The order of the levels of a sum of two powers

In the continuum in three dimensions, H = −∇² + V(r) (ħ = 1, mass ½), with V(r) = r + √r. A level's label starts with its number of radial nodes plus one. In what order do the lowest levels come, and how short a proof does each step have?

Bounds are rounded outwards (lower ones down, upper ones up), and each staircase's heights away from the curve that it bounds, sometimes with an extra margin. Gaps between levels come from the printed numbers.

At a fixed energy ε, the reduced radial function obeys w″ = Qw, with Q = ℓ(ℓ + 1)/r² + (V − ε). By Sturm's theorem its zeros count the sector's levels below ε, and raising Q can only remove zeros. So a staircase above Q can prove that one level is below ε, and a staircase below Q that the next is above. The table lists consecutive levels from a validated integration, with the running number of states, not counting spin. It then gives the uncertified kinetic energy, the gap to the next level, between the middles of their intervals and relative to the lower one's kinetic energy, a separating ε, and the fewest steps found for the two staircases, with at most 60 each and round radii.

level | E between | states | ⟨T⟩ | gap | ε | steps
1s | 3.5179 and 3.5180 | 1 | 0.981 | 131% | 4.2 | 5 + 2
1p | 4.798 and 4.799 | 4 | 1.37 | 62% | 5.2 | 9 + 7
2s | 5.646 and 5.647 | 5 | 1.63 | 14% | 5.76 | 29 + 16
1d | 5.875 and 5.876 | 10 | 1.69 | 43% | 6.2 | 10 + 8
2p | 6.604 and 6.605 | 13 | 1.92 | 12% | 6.72 | 40 + 15
1f | 6.832 and 6.833 | 20 | 1.99 | 25% | 7 | 16 + 11
3s | 7.334 and 7.335 | 21 | 2.15 | 7.2% | – | none found
2d | 7.488 and 7.489 | 26 | 2.19 | 10% | 7.6 | 39 + 14
1g | 7.708 and 7.709 | 35 | 2.26 | – | – | –

Two of these pairs of staircases are written out below. On a step of height ±k², let a be k times its length. Then y = w′/w becomes k(y + k tanh a)/(k + y tanh a) for +k², and k(y − k tan a)/(k + y tan a) for −k². w starts at zero, and the last step adds a zero if it's entered with y < −k. A wall is an infinitely high step, which starts w at zero or ends the count. Each row gives the radius where a step ends, its height (proved in interval arithmetic), a, the new y and the zeros so far. The proof itself uses unrounded a and y.

For 1d < 6.2, Q = 6/r² − 6.2 + √r + r, and a staircase above Q must give at least one zero:
r | height | a | y | zeros
0.66 | wall | – | ∞ | 0
1.05 | 9.05 | 1.173 | 3.645 | 0
1.35 | 1.32 | 0.3447 | 1.962 | 0
1.65 | −0.39 | 0.1873 | 1.155 | 0
2.65 | −1.06 | 1.030 | −0.1944 | 0
3.1 | −0.71 | 0.3792 | −0.5838 | 0
3.6 | −0.23 | 0.2398 | −0.9982 | 0
4.3 | 0.5 | 0.4950 | −1.909 | 0
6.1 | 2.54 | 2.869 | 1.712 | 1
∞ | wall | – | – | 1

For 2p > 6.2, Q = 2/r² − 6.2 + √r + r, and a staircase below Q must give at most one zero:
r | height | a | y | zeros
0.48 | 3.65 | 0.9170 | 2.637 | 0
0.78 | −1.25 | 0.3354 | 1.233 | 0
2.65 | −2.6 | 3.015 | 1.593 | 1
3.2 | −1.64 | 0.7043 | 0.2453 | 1
3.6 | −1.02 | 0.4040 | −0.1689 | 1
4.1 | −0.55 | 0.3708 | −0.5017 | 1
4.8 | 0.04 | 0.1400 | −0.7277 | 1
∞ | 0.87 | – | k ≈ 0.9327 | 1

For 1f < 7, Q = 12/r² − 7 + √r + r, and a staircase above Q must give at least one zero:
r | height | a | y | zeros
0.83 | wall | – | ∞ | 0
1.2 | 12.17 | 1.291 | 4.060 | 0
1.45 | 3.63 | 0.4763 | 2.522 | 0
1.7 | 1.37 | 0.2926 | 1.770 | 0
1.9 | 0.16 | 0.08000 | 1.332 | 0
2.1 | −0.39 | 0.1249 | 0.9885 | 0
2.35 | −0.72 | 0.2121 | 0.6441 | 0
3 | −0.93 | 0.6268 | −0.03662 | 0
3.3 | −0.78 | 0.2650 | −0.2794 | 0
3.6 | −0.57 | 0.2265 | −0.4957 | 0
3.9 | −0.33 | 0.1723 | −0.7009 | 0
4.2 | −0.07 | 0.07937 | −0.9147 | 0
4.6 | 0.32 | 0.2263 | −1.232 | 0
5.2 | 0.93 | 0.5786 | −2.186 | 0
6.9 | 2.78 | 2.834 | 1.755 | 1
∞ | wall | – | – | 1

For 3s > 7, Q = −7 + √r + r, and a staircase below Q must give at most two zeros:
r | height | a | y | zeros
0.45 | −7.01 | 1.191 | 1.056 | 0
1.55 | −5.88 | 2.667 | 2.962 | 1
2 | −4.21 | 0.9233 | 0.08553 | 1
3.1 | −3.59 | 2.084 | 3.746 | 2
3.5 | −2.14 | 0.5851 | 1.030 | 2
3.8 | −1.63 | 0.3830 | 0.3889 | 2
4.1 | −1.26 | 0.3367 | −0.003617 | 2
4.5 | −0.88 | 0.3752 | −0.3737 | 2
4.9 | −0.38 | 0.2466 | −0.6241 | 2
5.5 | 0.11 | 0.1990 | −0.8866 | 2
∞ | 0.84 | – | k ≈ 0.9165 | 2